The ground state's angular momentum in a quantum ring in a non-uniform field

The Hamiltonian H = (−i∇ − A)² acts on the continuum ring 1/3 < r < 1, with ∂ψ/∂r = 0 at r = 1/3 and ψ = 0 at r = 1. The field is B = −2 + 4r², in the hole too, so A_φ = −r + r³. Which angular factor e^(imφ) has the lowest level E, and what is E?

Bounds are rounded outwards (lower ones down, upper ones up). Gaps come from the printed numbers.

The enclosed flux is Φ = −r² + r⁴ quanta, and sector m has the potential (m − Φ)²/r². Since −0.25 ≤ Φ ≤ 0, any m < −1 or m > 0 has a higher potential everywhere than the nearer of those two, and can't be lowest. Put r = 1/3 + (2/3)x and call the radial function f(x). For f > 0 obeying the boundary conditions, a sector's lowest level lies within the range of Hf/f (Barta). When its numerator and denominator are expanded in x^j(1 − x)^(n − j), with n the larger degree, Hf/f is a weighted mean of the ratios of their coefficients. Numerical solutions suggest separating the sectors at 9.9.

m = 0: Hf = [−(6561 + 13122x)f″ − 13122f′ + (256 + 1280x + 1344x² − 2048x³ − 3520x⁴ + 384x⁵ + 1792x⁶ + 512x⁷)f]/(2916 + 5832x), with f′(0) = 0.
  f = (1 − x)(7 + 7x − 5x²), f′ = −24x + 15x²,
  Hf/f = (79628 + 300621x + 8544x² − 5664x³ − 22848x⁴ − 5856x⁵ + 16416x⁶ + 7104x⁷ − 2688x⁸ − 1280x⁹)/(10206 + 30618x + 13122x² − 14580x³).
The ratios are 79628/10206 ≈ 7.80, 1017273/122472 ≈ 8.31, 5280120/625482 ≈ 8.44, 15160284/1791882 ≈ 8.46, 26990496/3188646 ≈ 8.46, 31170582/3669786 ≈ 8.49, 23473800/2739582 ≈ 8.57, 11171196/1281582 ≈ 8.72, 3070548/341172 ≈ 9.00, 373977/39366 ≈ 9.50, all below 9.9.

m = −1: Hf = [−(6561 + 26244x + 26244x²)f″ − (13122 + 26244x)f′ + (21316 − 16352x − 3872x² + 21376x³ + 2752x⁴ − 6656x⁵ + 2560x⁶ + 4096x⁷ + 1024x⁸)f]/(2916 + 11664x + 11664x²).
  f = (1 − x)(2 + 2x − x³), f′ = −4x − 3x² + 4x³,
  Hf/f = (34438 + 116501x + 255338x² + 216798x³ + 32304x⁴ − 1968x⁵ − 14784x⁶ + 5280x⁷ + 8448x⁸ − 256x⁹ − 2048x¹⁰ − 512x¹¹)/(2916 + 14580x + 23328x² + 10206x³ − 5832x⁴ − 5832x⁵).
The ratios are 34438/2916 ≈ 11.810, 495319/46656 ≈ 10.616, 3314438/329508 ≈ 10.059, 13439655/1357398 ≈ 9.901, 36303516/3627504 ≈ 10.008, 68118462/6607656 ≈ 10.309, 90233676/8374752 ≈ 10.774, 84210678/7386228 ≈ 11.401, 54224478/4441068 ≈ 12.210, 22956939/1732104 ≈ 13.254, 5760558/393660 ≈ 14.633, 649539/39366 ≈ 16.500, all above 9.9.

So the ground state has m = 0. Polynomials fitted to flatten Hf/f about the numerical energies, checked exactly, for it and for m = −1, which lies about 2.52 higher:
degree | E ≥ | E ≤ | m = −1 level ≥ | ≤ | E's gap/splitting | seconds
3 | 7.8 | 9.5 | 9.5 | 15.1 | 0.67 | 0.009
4 | 8.22 | 8.56 | 10.1 | 14.0 | 0.13 | 0.01
6 | 8.35 | 8.46 | 10.81 | 11.07 | 0.044 | 0.02
8 | 8.405 | 8.417 | 10.914 | 10.951 | 0.0048 | 0.03
11 | 8.41121 | 8.41152 | 10.9310 | 10.9323 | 1.2e-4 | 0.04
15 | 8.4113679 | 8.4113701 | 10.931634 | 10.931646 | 8.7e-7 | 0.05

The candidate sectors' lowest levels are about 10.932 (m = −1) and 8.411 (m = 0).

The lowest sector as B is scaled:
factor | m | lower | upper
0.3 | 0 | 8.2981 | 8.2982
0.55 | 0 | 8.3245 | 8.3246
0.85 | 0 | 8.3768 | 8.3769
1 | 0 | 8.4113 | 8.4114
1.1 | 0 | 8.4374 | 8.4376